Weighted clusters for the SU(5) Heisenberg model on the hyperhoneycomb lattice, J = (1, 1)

SU(5) spins, each with five colours, sit on the infinite hyperhoneycomb lattice (the three-coordinated net (10,3)-b). Its 3D cell has four sites (A1 to A4), and A2(0,1,0) is A2 shifted by (0,1,0) cells. Each cell's six bonds form two symmetry classes:
class 1, J₁ = 1: A1–A4, A2–A3 (making dimers)
class 2, J₂ = 1: A1–A2, A1–A2(0,1,0), A3–A4(0,0,−1), A3–A4(1,0,−1) (making chains)
H = Σ J Pᵢⱼ counts each bond once. Pᵢⱼ swaps two sites' colours. Bound the ground-state energy per site, e.

Bounds are rounded outwards (lower ones down, upper ones up), and a tiny safety margin can shift even round values. Unless stated otherwise, gaps and percentages come from the printed numbers.

Let p₁, p₂ be the means of ⟨P⟩ over each class. Then e = 0.5 p₁ + p₂. The contents of Young diagrams with at most five rows show p₁ ≥ −1 on a bond and p₂ ≥ −1 on a bond. Multiplying by 0.5 and 1 and summing gives e ≥ −1.5000.

Any state bounds e from above. These repeat a unit along the given cell vectors, perhaps with commuting or disjoint gates on top, so that interval arithmetic can evaluate them on the infinite lattice.
optimized unit | repeated by | e ≤
four unentangled spins | (1,0,0) (0,1,0) (0,0,1) | 10⁻⁶
one 6-site and two 5-site clusters | (2,−1,−1) (1,1,0) (0,1,−1) | −0.6646
one 6-site and two 5-site clusters joined by seven 2-site gates | (2,0,0) (1,0,−1) (0,2,0) | −0.7699

For Anderson's cluster bound, spread one cell's total couplings, 2 for p₁ and 4 for p₂, over the matching terms in a cluster, to make an operator W. Averaged over its symmetry copies, ⟨W⟩ = 4e in the ground state, so e ≥ λ/4 for its lowest eigenvalue λ. The weights can be tuned, and other terms added with weights that cancel over equivalent places, since neither changes that average. These are four of 17 clusters tried with tuned weights, each the best trade-off of bound and simplicity in its size range, except III, picked as a weaker contrast:
I, a class-2 bond with one of its four neighbours: A1, A2, A3
II, a class-2 bond with its four neighbours and one further site: A1, A2, A3, A4, A1(0,−1,0), A2(0,1,0), A3(0,1,0)
III, A1 with two of its three neighbours and four further sites: A1, A2, A2(0,1,0), A1(0,1,0), A1(0,−1,0), A4(0,1,0), A4(0,−1,0)
IV, a class-2 bond with its four neighbours and three further sites: A1, A2, A3, A4, A1(0,−1,0), A2(0,1,0), A3(0,1,0), A4(0,−1,0), A1(0,1,0)

The table has certified lower bounds on e, with the number of free weights in brackets. The gap is from a row's best bound to the best trial state's energy, relative to 1.0699, that state's depth below the infinite-temperature energy 0.3.
cluster | sites | bonds by class | equal weights | tuned weights | added pair terms | added three-site terms | gap | seconds
I | 3 | 1+1 | −1.5001 | none free | none free | not run | 68% | <0.1
II | 7 | 3+3 | −1.3052 | −1.2842 (4) | −1.2369 (12) | −1.2350 (30) | 43% | 0.7
III | 7 | 2+4 | −1.3949 | −1.3932 (1) | −1.3932 (2) | −1.3932 (4) | 58% | 0.5
IV | 9 | 4+4 | −1.2869 | −1.2362 (6) | −1.1824 (24) | not run | 39% | 2
On IV, tuned weights close 9.8% of the gap from −1.2869 and added pair terms 10%.

Number the sites of IV from 1 to 9. Each row's terms share its weight evenly.
for | terms | equal weight | mean in a ground state of that W | tuned weight
p₁ | 1–4 | 0.5 | −0.926 | 0.4
p₁ | 2–3 | 0.5 | −0.911 | 0.7
p₁ | 5–8 | 0.5 | −0.967 | 0.3
p₁ | 6–7 | 0.5 | −0.950 | 0.6
p₂ | 1–2 | 1 | −0.499 | 1.7
p₂ | 1–6 | 1 | −0.853 | 1.3
p₂ | 2–5 | 1 | −0.933 | 0.6
p₂ | 6–9 | 1 | −0.985 | 0.4
Equal weights let p₂ be −0.985 on 6–9 but −0.499 on the equivalent 1–2. Tuning gives these two terms the weights 0.40 and 1.7, and both means become −0.787 in a mixture of the tuned W's lowest states. For the Young diagrams [2,2,2,2,1], [3,2,2,1,1], [3,3,1,1,1], [4,2,1,1,1], [5,1,1,1,1], W's lowest levels are −4.9461, −4.9226, −4.8257, −4.7847, −4.5780, and no other sector goes below the least of them. With these rounded weights, interval Cholesky factorization proves W ≥ −4.9462, so e ≥ −1.2366. The table's −1.2362 comes from a separate certificate, with the weights tuned to seven decimals.

That optimum still tells apart operators that the lattice makes equivalent. Added terms equalize the sets (a), (b) and (c) in turn, each the best of up to four tried, using twelve of the 18 further free weights.
set | added terms | mean just before its turn | weight
(a) | P on 1–3 | −0.403 | 0.158
(a) | P on 1–7 | −0.407 | 0.237
(a) | P on 2–4 | −0.414 | −0.147
(a) | P on 2–8 | −0.416 | 0.242
(a) | P on 3–5 | −0.973 | −0.118
(a) | P on 4–6 | −0.961 | −0.262
(a) | P on 7–9 | −0.978 | −0.11
(b) | P on 1–8 | 0.185 | 0.061
(b) | P on 2–7 | 0.142 | −0.007
(b) | P on 3–6 | 0.149 | −0.007
(b) | P on 4–5 | 0.066 | −0.008
(b) | P on 4–9 | −0.028 | −0.039
(c) | P on 1–5 | −0.145 | 0.048
(c) | P on 1–9 | −0.137 | 0.072
(c) | P on 2–6 | −0.162 | −0.12
The eight earlier weights are now 1.128, 0.518, 0.004, 0.35, 1.637, 1.39, 0.575, 0.398. With this rounding, W ≥ −4.7324, so e ≥ −1.1831, a gain of 0.0535. With unrounded weights, the three steps bring 97.5%, 1.9% and 0.6% of the gain. The table's −1.1824 comes from a separate certificate, with all 24 free weights tuned to seven decimals.

The best lower bound is the table's entry for IV with added pair terms, whose certificate isn't printed. So −1.1824 ≤ e ≤ −0.7699, which is 0.7699 to 1.1824 below the unentangled state's 0.
uncertified mean | optimum of cluster IV | best trial state | difference × coefficient in e
p₁ | −0.8724 | −0.4661 | 0.2032
p₂ | −0.7462 | −0.5370 | 0.2092
The last column adds up to 0.4124, which differs from cluster IV's gap of 0.4125 owing to rounding.

Retuning cluster II, without added terms, at other values of J₂ gives these bounds, beside its uncertified means:
J₂ | e ≥ | p₁ | p₂
0.25 | −0.6812 | −0.99 | −0.75
0.5 | −0.8729 | −0.96 | −0.79
0.75 | −1.0740 | −0.91 | −0.82
1.25 | −1.5036 | −0.77 | −0.90
1.5 | −1.7316 | −0.67 | −0.93
2 | −2.2108 | −0.52 | −0.97
Used as a trial state at another J₂, the original ground state has energy e + (p₂)(J₂ − 1), which can't be below that row's bound. Since e ≤ −0.7699, J₂ = 0.25 gives p₂ ≤ (−0.6812 + 0.7699)/(−0.75) ≤ −0.118.